Onsager's lower bound for Nd³⁹⁺

Nd³⁹⁺ (scandium-like neodymium) has 21 electrons and a fixed nucleus, with H = Σᵢ(−½∇ᵢ² − 60/rᵢ) + W (continuum, nonrelativistic, atomic units), where W sums 1/rᵢⱼ over 210 pairs. Bound its lowest energy E by replacing W with a one-electron potential.

Bounds are rounded outwards (lower ones down, upper ones up). Gaps and percentages come from the printed numbers.

The Hartree–Fock determinant [Ar] 3d³ ⁴F gives E ≤ −8103. Its repulsion, 1207, is a spherical Hartree energy of 1349 less X = 142 for exchange and self-interaction. Dropping W leaves hydrogenic shells with 2, 8 and 11 electrons, so E ≥ −60²(2/2 + 8/8 + 11/18) = −9400.

Smear each electron into a unit cloud ∝ exp(−|x − xᵢ|²/s²). By Newton's theorem two clouds repel by at most 1/rᵢⱼ, and the 21 clouds minus any screening charge σ have positive Coulomb energy, a square that we drop. If σ is a sum of Gaussians with charges q and radii a,

W ≥ Σᵢu(rᵢ) − D,  u(r) = Σq erf(r/√(a² + s²))/r − 1/(√(2π)s),  D = ΣΣqq′/√(π(a² + a′²)).

The electrons are now independent, so E is at least the sum of the 21 lowest levels of −½∇² − 60/r + u, less D. One Gaussian, with q = 18.7, a = 0.12 and s = 0.048, makes u = 18.7 erf(r/√0.016704)/r − 1/(0.048√(2π)) and D = 18.7²/(0.12√(2π)) ≤ 1162.56. Sturm counts bound the levels from below, per electron: 1s² −1647.68, 2s² −324.73, 2p⁶ −317.47, 3s² −126.30, 3p⁶ −121.74, 3d³ −111.13, so E ≥ −7166.07 − 1162.56 ≥ −8329.

Mean radii run from 0.025 to 0.26, so let each electron take, at each r, the allowed s that makes u largest. Each row refits the parameters (the first four rows start from the later ones), and its gap is measured from −8103.

Gaussians in σ | total charge | allowed widths | E ≥ | gap | gap/X | seconds
1 | 18.7 | 0.048 | −8329 | 226 | 1.59 | 0.5
3 | 21.1 | 0.043 | −8301 | 198 | 1.39 | 0.4
3 | 21.02 | 0.03, 0.078 | −8254 | 151 | 1.06 | 0.5
3 | 21.1 | 0.023, 0.042, 0.09 | −8242 | 139 | 0.979 | 0.4
1 | 18.2 | all | −8283 | 180 | 1.27 | 0.3
2 | 20.7 | all | −8234 | 131 | 0.923 | 0.4
3 | 20.9 | all | −8231 | 128 | 0.901 | 1

Of the first row's gap, more Gaussians alone remove 12%, free widths alone 20%, and both 43%.

With the single width 0.043, (q, a) = (1.2, 0.046), (6.8, 0.076), (13.1, 0.21) gives D ≤ 1217.47 and, per electron, the lower bounds 1s² −1635.66, 2s² −323.00, 2p⁶ −314.13, 3s² −122.52, 3p⁶ −118.15, 3d³ −109.06, so E ≥ −7083.22 − 1217.47 ≥ −8301.

The last row's (q, a) = (1.9, 0.026), (6.8, 0.076), (12.2, 0.22) gives D ≤ 1269.77 (the unrounded sum of self-energies near 55.4, 243, 270 and cross terms near 181, 118, 402). At a few radii, with one term for each Gaussian and the smeared electron's self-energy last, adding the terms as rounded:

r | best s | u(r) | screened charge 60 − ru
0.01 | 0.017 | 67 + 98 + 62 − 23 = 204 | 58.0
0.02 | 0.019 | 59 + 96 + 62 − 21 = 196 | 56.1
0.05 | 0.028 | 35.6 + 84.0 + 61.0 − 14.2 = 166.4 | 51.7
0.1 | 0.045 | 18.9 + 60.6 + 57.5 − 8.9 = 128.1 | 47.2
0.2 | 0.081 | 9.5 + 33.6 + 47.1 − 4.9 = 85.3 | 42.9
0.5 | 0.22 | 3.79 + 13.57 + 23.84 − 1.81 = 39.39 | 40.3

Its lowest levels, beside those of the bare nucleus:

subshell | electrons | −60²/2n² | level ≥ | running sum
1s | 2 | −1800 | −1609.72 | −3219.44
2s | 2 | −450 | −319.72 | −3858.88
2p | 6 | −450 | −309.13 | −5713.66
3s | 2 | −200 | −119.02 | −5951.70
3p | 6 | −200 | −114.65 | −6639.60
3d | 3 | −200 | −107.06 | −6960.78

So E ≥ −6960.78 − 1269.77 ≥ −8231, and the gap of 128 is 1.6% of the upper bound's size and 11% of the repulsion. Deleting each Gaussian in turn, without refitting, costs 51, 256 and 275.

Evaluating each step in the determinant splits the gap (uncertified):

source | first row | last row
smearing | 113.8 | 57.7
square: clouds about their spherical mean | 83.0 | 68.6
square: that mean minus σ | 25.3 | 0.1
the rest: orbital relaxation, mesh and rounding | 3.9 | 1.6

The hole energy, u minus the potential of σ, stands in for exchange. Per electron:

orbital | ⟨r⟩ | s there | exchange | hole energy | ratio
1s | 0.025 | 0.020 | −20.8 | −31.4 | 1.5
2s | 0.11 | 0.048 | −7.91 | −13.9 | 1.8
2p | 0.091 | 0.042 | −7.85 | −15.7 | 2.0
3s | 0.26 | 0.10 | −3.56 | −6.65 | 1.9
3p | 0.25 | 0.099 | −3.28 | −7.05 | 2.1
3d | 0.22 | 0.088 | −3.60 | −7.43 | 2.1

Summed over the determinant's electrons, hole energies overshoot exchange by 21, 59 and 40 in shells n = 1, 2 and 3. The gap is 1.2 times the 3d orbital's binding energy, 105.